Pairing of 10 active spin-½ fermions in momentum shells of a periodic cube: quasi-spin bounds

Above one frozen level, the model keeps five levels at ε = 0, 1, 2, 3, 4 (in model units), with room for Ω = 6, 12, 8, 6, 24 time-reversed pairs. All 10 spin-½ fermions are paired (seniority 0). With p_j pairs in level j, and S₊ = Σ S_j₊ creating a pair in any state,
H = 2 p₂ + 4 p₃ + 6 p₄ + 8 p₅ − G S₊S₋, G = 0.1.
Bound the lowest energy E in this sector.

Bounds are rounded outwards (lower ones down, upper ones up), and the terms that go into them to the safe side. Gaps come from the printed numbers, unless stated otherwise.

The levels are quasi-spins 3, 6, 4, 3, 12, with S_j₊S_j₋ = p_j(Ω_j − p_j + 1). The Fermi sea p = (5, 0, 0, 0, 0) gives E ≤ 0 − 0.1·(5·2) = −1. The total quasi-spin is ≤ 28, so its Casimir gives S₊S₋ ≤ 5·52 = 260 and E ≥ 0 − 0.1·260 = −26. The state φ that attains 260 fills each level to 5/56, and has energy (5/56)·284 − 26 ≤ −0.64.

Schur complement. The state φ draws 5 of 56 places without replacement, so its energy variance is (5·51/55)·[1928/56 − (284/56)²] ≤ 40.379. Orthogonal to φ the quasi-spin is ≤ 27, so S₊S₋ ≤ 4·51 and H ≥ 0 − 0.1·204 = −20.4. With φ's energy rounded down, the lower root of (−0.643 − E)(−20.4 − E) = 40.379 gives E ≥ −22.27.

Cooper pairs as bosons. Since p_j ≥ S_j₊S_j₋/Ω_j, Cauchy–Schwarz shows that each pair has at least the energy z, for any z < 0 with G Σ Ω_j/(2ε_j − z) ≤ 1. At z = −2.184 that sum is 0.1·(6/2.184 + 12/4.184 + 8/6.184 + 6/8.184 + 24/10.184) < 1, so E ≥ 5·(−2.184) ≥ −10.92.

Cauchy–Schwarz. With weights w = 0.219, 0.295, 0.149, 0.081, 0.256 of sum 1, S₊S₋ ≤ Σ S_j₊S_j₋/w_j, so H ≥ Σ f_j(p_j) with convex f_j:
f₁ = −(0.1/0.219) p(7 − p), increments −2.74, −1.83, −0.91, 0, 0.91, 1.83
f₂ = 2 p − (0.1/0.295) p(13 − p), increments −2.07, −1.39, −0.71, −0.03, …, 5.39
f₃ = 4 p − (0.1/0.149) p(9 − p), increments −1.37, −0.03, 1.32, 2.66, 4.00, 5.34, 6.68, 8.03
f₄ = 6 p − (0.1/0.081) p(7 − p), increments −1.41, 1.06, 3.53, 6.00, 8.47, 10.94
f₅ = 8 p − (0.1/0.256) p(25 − p), increments −1.38, −0.59, 0.19, 0.97, …, 16.59
The 5 smallest increments end at −1.39 (next: −1.38) and give p = (2, 2, 0, 1, 0), so E ≥ −4.567 − 3.458 + 0 − 1.408 + 0 ≥ −9.44.

Barta. No off-diagonal element of H is positive, so E is at least the least local energy Hψ/ψ of any ψ > 0. With the amplitude Π x_j^p_j on each placement of the 5 pairs, Hψ/ψ = Σ 2ε_j p_j − G[5 + (Σ p_j/x_j)(Σ (Ω_j − p_j) x_j)]. For x = 1, 0.5219, 0.3531, 0.2668, 0.2144, the five lowest of the 126 fillings p and the highest are
(0, 0, 0, 0, 5): 40 − 0.1·(5 + 23.321·20.762) ≥ −8.92
(0, 0, 0, 5, 0): 30 − 0.1·(5 + 18.741·20.5) ≥ −8.92
(0, 5, 0, 0, 0): 10 − 0.1·(5 + 9.581·19.2245) ≥ −8.92
(0, 0, 5, 0, 0): 20 − 0.1·(5 + 14.161·20.0685) ≥ −8.92
(5, 0, 0, 0, 0): 0 − 0.1·(5 + 5·16.834) ≥ −8.92
(3, 0, 0, 0, 2): 16 − 0.1·(5 + 12.329·18.4052) ≥ −7.20
So E ≥ −8.92.

The projected BCS state (S₁₊ + 0.54 S₂₊ + 0.35 S₃₊ + 0.26 S₄₊ + 0.21 S₅₊)⁵|0⟩/5! has a squared norm of about 1204, the t⁵ coefficient of (1 + t)⁶ (1 + 0.2916 t)¹² (1 + 0.1225 t)⁸ (1 + 0.0676 t)⁶ (1 + 0.0441 t)²⁴. It has ⟨p⟩ ≈ 2.16, 1.61, 0.482, 0.204, 0.536 and, from unrounded values, Σ 2ε_j⟨p_j⟩ ≤ 10.66568 and ⟨S₊S₋⟩ ≥ 189.0085, so E ≤ 10.66568 − 0.1·189.0085 ≤ −8.2351. Barta's least and greatest local energies Hψ/ψ for a converged ψ > 0 (126 components, 20 ms) give −8.2417 ≤ E ≤ −8.2416, with ⟨p⟩ ≈ 2.17, 1.62, 0.492, 0.205, 0.515. That upper bound is a gain of 7.2416 on the sea, of which this projected state misses 0.090%.

The column G = 0.1 gives the gap from each lower bound above to −8.2416, as a share of that gain. The other two use their own gains, and retuned, unrounded bounds.
method | G = 0.025 | G = 0.1 | G = 0.4 | time
Casimir | 5555% | 245% | 31% | <1 ms
Schur | 5719% | 194% | 8.0% | <1 ms
bosons | 76% | 37% | 11% | 0.1 s
Cauchy–Schwarz | 0.45% | 17% | 8.0% | 90 ms
Barta | 165% | 9.4% | 0.21% | 40 ms